Slicing a planar region

(a) A particle is confined by hard walls to |x| < 1 and 0 < y < w, where w = 1/4 − 3x²/16. Enclose the lowest eigenvalue E₀ of −∇².
(b) As in (a), with w = 1/3 − x²/4.
(c) As in (a), with w = 1 − 3x²/4.

Bounds are rounded outwards (lower ones down, upper ones up), and the constants 5.78 and 49/5 are rounded down. Gaps and percentages come from the rounded numbers as printed.

(a) As
  1/4 − w = 3x²/16 ≥ 0
the region fits in a rectangle, and E₀ ≥ π²(1/4 + 16) = 65π²/4 > 160.3. The region's area is 1/2 − 1/8 = 3/8, so by Faber–Krahn, with the unit disc's level above 5.78, E₀ ≥ 5.78π/(3/8) = 1156π/75 > 48.4.

Each vertical slice costs at least π²/w², and π² > 49/5. So for any f(x) > 0, E₀ ≥ inf U with U = 49/(5w²) − f″/f.

f = (1 − x²)e^(−x²/4) has −f″/f = 5/2 − x²/4, and
  (4 − 3x²)²(U − 637/4) = 4/5 + 3758x² − 5619x⁴/4 − 9x⁶/4 = x²(1 − x²)(1407 + 9x²/4) + 2351x² + 4/5 ≥ 0
so E₀ ≥ 637/4 > 159.2.

f = e^(−31x²/4) has −f″/f = 31/2 − 961x²/4, and
  (4 − 3x²)²(U − 689/4) = 4/5 − 82x² + 17421x⁴/4 − 8649x⁶/4 = (8405/4)(x² − 4/205)² + x⁴(2254 − 8649x²/4) ≥ 0
so E₀ ≥ 689/4 > 172.2.

The state g(x)√(2/w) sin(πy/w) has the energy ∫[g′² + π²g²/w² + (π²/3 + 1/4)g²w′²/w²] and the squared norm ∫g², if g(±1) = 0. For g = 4(1 − x²)³w = 1 − 15x²/4 + 21x⁴/4 − 13x⁶/4 + 3x⁸/4,
  ∫g′² = 75/2 − 126 + 1467/7 − 202 + 2529/22 − 36 + 24/5 = 1088/385
  ∫g²/w² = 32 − 64 + 96 − 640/7 + 160/3 − 192/11 + 32/13 = 32768/3003
  ∫g²w′²/w² = 3/2 − 27/5 + 135/14 − 10 + 135/22 − 27/13 + 3/10 = 512/5005
  ∫g² = 2 − 5 + 393/40 − 367/28 + 95/8 − 159/22 + 295/104 − 13/20 + 9/136 = 52608/85085
so E₀ ≤ [1088/385 + 128/5005 + π²(32768/3003 + 512/15015)]/(52608/85085) < 179.4.

So 172.2 ≤ E₀ ≤ 179.4, a gap of 4.1% of E₀ itself. Numerically (uncertified) E₀ ≈ 174.43. On the same scale the lower bounds 160.3, 48.4, 159.2 and 172.2 miss it by 8.1%, 72%, 8.7% and 1.3%, and the upper by 2.8%.

(b) As
  1/3 − w = x²/4 ≥ 0
the region fits in a rectangle, and E₀ ≥ π²(1/4 + 9) = 37π²/4 > 91.2. The region's area is 2/3 − 1/6 = 1/2, so by Faber–Krahn, with the unit disc's level above 5.78, E₀ ≥ 5.78π/(1/2) = 289π/25 > 36.3.

f = (1 − x²)e^(−x²/4) has −f″/f = 5/2 − x²/4, and
  (4 − 3x²)²(U − 272/3) = 8/15 + 2112x² − 1575x⁴/2 − 9x⁶/4 = x²(1 − x²)(3159/4 + 9x²/4) + 5289x²/4 + 8/15 ≥ 0
so E₀ ≥ 272/3 > 90.6.

f = e^(−6x²) has −f″/f = 12 − 144x², and
  (4 − 3x²)²(U − 599/6) = 88/15 − 196x² + 5331x⁴/2 − 1296x⁶ = (x² − 1/24)²(5115/2 − 1296x²) + 913/640 + 155x²/8 ≥ 0
so E₀ ≥ 599/6 > 99.8.

For g = 3(1 − x²)³w = 1 − 15x²/4 + 21x⁴/4 − 13x⁶/4 + 3x⁸/4,
  ∫g′² = 75/2 − 126 + 1467/7 − 202 + 2529/22 − 36 + 24/5 = 1088/385
  ∫g²/w² = 18 − 36 + 54 − 360/7 + 30 − 108/11 + 18/13 = 6144/1001
  ∫g²w′²/w² = 3/2 − 27/5 + 135/14 − 10 + 135/22 − 27/13 + 3/10 = 512/5005
  ∫g² = 2 − 5 + 393/40 − 367/28 + 95/8 − 159/22 + 295/104 − 13/20 + 9/136 = 52608/85085
so E₀ ≤ [1088/385 + 128/5005 + π²(6144/1001 + 512/15015)]/(52608/85085) < 103.2.

So 99.8 ≤ E₀ ≤ 103.2, a gap of 3.3% of E₀ itself. Numerically (uncertified) E₀ ≈ 101.59. On the same scale the lower bounds 91.2, 36.3, 90.6 and 99.8 miss it by 10%, 64%, 11% and 1.8%, and the upper by 1.6%.

(c) As
  1 − w = 3x²/4 ≥ 0
the region fits in a rectangle, and E₀ ≥ π²(1/4 + 1) = 5π²/4 > 12.33. The region's area is 2 − 1/2 = 3/2, so by Faber–Krahn, with the unit disc's level above 5.78, E₀ ≥ 5.78π/(3/2) = 289π/75 > 12.10.

f = (1 − x²)e^(−x²/4) has −f″/f = 5/2 − x²/4, and
  (4 − 3x²)²(U − 49/4) = 4/5 + 230x² − 327x⁴/4 − 9x⁶/4 = x²(1 − x²)(84 + 9x²/4) + 146x² + 4/5 ≥ 0
so E₀ ≥ 49/4 = 12.25.

f = e^(−2x²) has −f″/f = 4 − 16x², and
  (4 − 3x²)²(U − 55/4) = 4/5 − 22x² + 1185x⁴/4 − 144x⁶ = (605/4)(x² − 4/55)² + x⁴(145 − 144x²) ≥ 0
so E₀ ≥ 55/4 = 13.75.

For g = (1 − x²)²w = 1 − 11x²/4 + 5x⁴/2 − 3x⁶/4,
  ∫g′² = 121/6 − 44 + 299/7 − 20 + 81/22 = 592/231
  ∫g²/w² = 2 − 8/3 + 12/5 − 8/7 + 2/9 = 256/315
  ∫g²w′²/w² = 3/2 − 18/5 + 27/7 − 2 + 9/22 = 64/385
  ∫g² = 2 − 11/3 + 201/40 − 61/14 + 83/36 − 15/22 + 9/104 = 32048/45045
so E₀ ≤ [592/231 + 16/385 + π²(256/315 + 64/1155)]/(32048/45045) < 15.71.

So 13.75 ≤ E₀ ≤ 15.71, a gap of 13% of E₀ itself. Numerically (uncertified) E₀ ≈ 15.585. On the same scale the lower bounds 12.33, 12.10, 12.25 and 13.75 miss it by 21%, 22%, 21% and 12%, and the upper by 0.80%.